Handy–Bessis bounds for a superconducting island with Josephson energy −10 cos φ − 0.6 sin 2φ + 0.4 cos 3φ

A superconducting island has H = 4n² + V in units of its charging energy e²/2C, with V = −10 cos φ − 0.6 sin 2φ + 0.4 cos 3φ. The phase φ has period 2π, and n = −i d/dφ counts Cooper pairs, with no cut-off. V has a local minimum of −9.71 at φ ≈ 0.173; a local maximum of 9.71 at φ ≈ 2.97. Bound the lowest level, E₀.

Bounds, including derived ones, are rounded outwards (lower ones down, upper ones up). Widths come from the printed numbers.

The lowest state has no node, so cₜ = ∫ψ cos tφ dφ and sₜ = ∫ψ sin tφ dφ are the moments of a positive measure. For a test function h, (H − E)h = R with
  R = −4h″ + (−10 cos φ − 0.6 sin 2φ + 0.4 cos 3φ − E)h.
At E = E₀, ∫Rψ dφ = 0. Taking h = cos tφ and sin tφ gives
  0.2cₜ₊₃ − 5cₜ₊₁ + [4t² − E]cₜ − 5cₜ₋₁ + 0.2cₜ₋₃ − 0.3sₜ₊₂ + 0.3sₜ₋₂ = 0
  0.3cₜ₊₂ − 0.3cₜ₋₂ + 0.2sₜ₊₃ − 5sₜ₊₁ + [4t² − E]sₜ − 5sₜ₋₁ + 0.2sₜ₋₃ = 0
With c₀ = 1, in terms of E, c₁, s₁, c₂, s₂ and s₃,
  c₃ = 2.5E + 25c₁ + 1.5s₂
  s₄ = −3.75E − 36c₁ − 20s₁ + 5Es₁ + 23.75s₂
  c₄ = 25 − 20c₁ + 5Ec₁ + 1.5s₁ + 24c₂ + 1.5s₃
  s₅ = −36 + 30c₁ − 7.5Ec₁ + 23.75s₁ − 36c₂ − 80s₂ + 5Es₂ + 22.75s₃
  c₅ = 56.875E + 595c₁ − 30s₁ + 7.5Es₁ − 80c₂ + 5Ec₂ + 73.125s₂

Their Toeplitz matrix must be positive. Where that fails, some h has R > 0, which the integral above forbids at E₀. At E = −8.1,
  h = 1.3 + cos φ
  h″ = −cos φ
  R = 5.53 − 0.9 cos φ − 0.3 sin φ − 4.8 cos 2φ − 0.78 sin 2φ + 0.52 cos 3φ − 0.3 sin 3φ + 0.2 cos 4φ
R is positive, with minimum 0.26 at φ ≈ 0.201. As h > 0 too, the local energy E + R/h exceeds E, and E₀ > −8.1 (Barta).
At E = −5.9,
  h = 114 + 115 cos φ + 8 sin φ + 30 cos 2φ + 4 sin 2φ + cos 3φ + 2 sin 3φ
  h″ = −115 cos φ − 8 sin φ − 120 cos 2φ − 16 sin 2φ − 9 cos 3φ − 18 sin 3φ
  R = 96.6 − 148.5 cos φ + 24.2 sin φ + 100 cos 2φ − 32.4 sin 2φ − 60.1 cos 3φ + 29.3 sin 3φ + 19.2 cos 4φ − 17.4 sin 4φ + 6.6 cos 5φ + 0.5 sin 5φ + 0.2 cos 6φ + 0.4 sin 6φ
R is positive, with minimum 0.51 at φ ≈ 0.465. Also h > 0, so E₀ > −5.9.
At E = −5.6,
  h = −70 − 87 cos φ − 3 sin φ − 20 cos 2φ − 3 sin 2φ − cos 3φ − sin 3φ
  h″ = 87 cos φ + 3 sin φ + 80 cos 2φ + 12 sin 2φ + 9 cos 3φ + 9 sin 3φ
  R = 43.7 − 38 cos φ + 12.6 sin φ − 9.4 cos 2φ − 2.2 sin 2φ + 29.5 cos 3φ − 0.5 sin 3φ − 13.3 cos 4φ + 10.4 sin 4φ − 4.3 cos 5φ − 0.3 sin 5φ − 0.2 cos 6φ − 0.2 sin 6φ
R is positive, with minimum 1.6 at φ ≈ −0.284. Here h < 0, so the local energy E + R/h is below E, and E₀ < −5.6.
The table has the best bounds found as more moments are used, each with an exactly checked h. Diagonalization guides the search for E. The interval's width is relative to the first excitation energy, E₁ − E₀ ≈ 7.75.

moments up to | matrix size | E₀ | width | seconds
harmonic 4 | 5 | [−8.0, 0.1] | 1.0 | 0.03
harmonic 6 | 7 | [−5.88, −5.66] | 0.028 | 0.03
harmonic 8 | 9 | [−5.7758, −5.7696] | 8.0×10⁻⁴ | 0.05
harmonic 10 | 11 | [−5.77279, −5.77267] | 1.5×10⁻⁵ | 0.07
harmonic 12 | 13 | [−5.77273029, −5.77272959] | 9.0×10⁻⁸ | 0.1

E₀ is concave in the coefficient of sin 2φ in V, with slope ⟨sin 2φ⟩. The same method gives E₀ ≥ −5.7845379 at −0.8 and E₀ ≥ −5.7642808 at −0.4. The chords to E₀ ≤ −5.77272959 at −0.6 put ⟨sin 2φ⟩ in [0.042, 0.060], and diagonalization gives 0.051.

Perturbation theory about the free island multiplies its lowest state by 1 + h₁ + h₂ + …, with
  h₁ = (1800 cos φ + 27 sin 2φ − 8 cos 3φ)/720
  h₂ = (24580800 sin φ + 77400000 cos 2φ + 2700000 sin 3φ − 918225 cos 4φ − 11232 sin 5φ + 1600 cos 6φ)/103680000
Its energy term vanishes at orders 3 and 5. Its partial sums, of the terms as rounded, compare with the best bounds on E₀ as follows.

order | energy term | sum | (sum − nearer bound)/(E₁ − E₀)
0 and 1 | 0 | 0 | 0.74
2 | −90097/7200 ≈ −12.51 | −12.51 | −0.87
4 | ≈ 34.53 | 22.02 | 3.6
6 | ≈ −199.66 | −177.64 | −22

Let E* be the lowest level for V = −10 cos φ − 0.3 sin 2φ + 0.4 cos 3φ. With test functions h,
  R = −4h″ + (−10 cos φ − 0.3 sin 2φ + 0.4 cos 3φ − E)h
  0.2cₜ₊₃ − 5cₜ₊₁ + [4t² − E]cₜ − 5cₜ₋₁ + 0.2cₜ₋₃ − 0.15sₜ₊₂ + 0.15sₜ₋₂ = 0
  0.15cₜ₊₂ − 0.15cₜ₋₂ + 0.2sₜ₊₃ − 5sₜ₊₁ + [4t² − E]sₜ − 5sₜ₋₁ + 0.2sₜ₋₃ = 0
  c₃ = 2.5E + 25c₁ + 0.75s₂
  s₄ = (−30E − 288c₁ − 320s₁ + 80Es₁ + 407s₂)/16
  c₄ = 25 − 20c₁ + 5Ec₁ + 0.75s₁ + 24c₂ + 0.75s₃
At E = −5.9,
  h = 116 + 120 cos φ + 4 sin φ + 30 cos 2φ + 2 sin 2φ + cos 3φ + sin 3φ
  h″ = −120 cos φ − 4 sin φ − 120 cos 2φ − 8 sin 2φ − 9 cos 3φ − 9 sin 3φ
  R = 84.3 − 116.75 cos φ + 11.35 sin φ + 76 cos 2φ − 16.8 sin 2φ − 61.1 cos 3φ + 13.9 sin 3φ + 19.3 cos 4φ − 8.7 sin 4φ + 6.15 cos 5φ + 0.25 sin 5φ + 0.2 cos 6φ + 0.2 sin 6φ
R is positive, with minimum 1.3 at φ ≈ 0.386. Also h > 0, so E* > −5.9.
At E = −5.63,
  h = −69.7 − 85.4 cos φ + 0.3 sin φ − 20 cos 2φ − 2 sin 2φ − cos 3φ − 0.5 sin 3φ
  h″ = 85.4 cos φ − 0.3 sin φ + 80 cos 2φ + 8 sin 2φ + 9 cos 3φ + 4.5 sin 3φ
  R = 34.689 − 29.372 cos φ + 25.949 sin φ − 17.68 cos 2φ − 21.41 sin 2φ + 30.535 cos 3φ + 1.995 sin 3φ − 12.38 cos 4φ + 5.56 sin 4φ − 4.075 cos 5φ − 0.25 sin 5φ − 0.2 cos 6φ − 0.1 sin 6φ
R is positive, with minimum 1.2 at φ ≈ −0.0695. Here h < 0, so the local energy E + R/h is below E, and E* < −5.63.
Moments up to harmonic 12 put E* in [−5.76132033, −5.76131998], and E* − E₀ in [0.01140926, 0.01141031].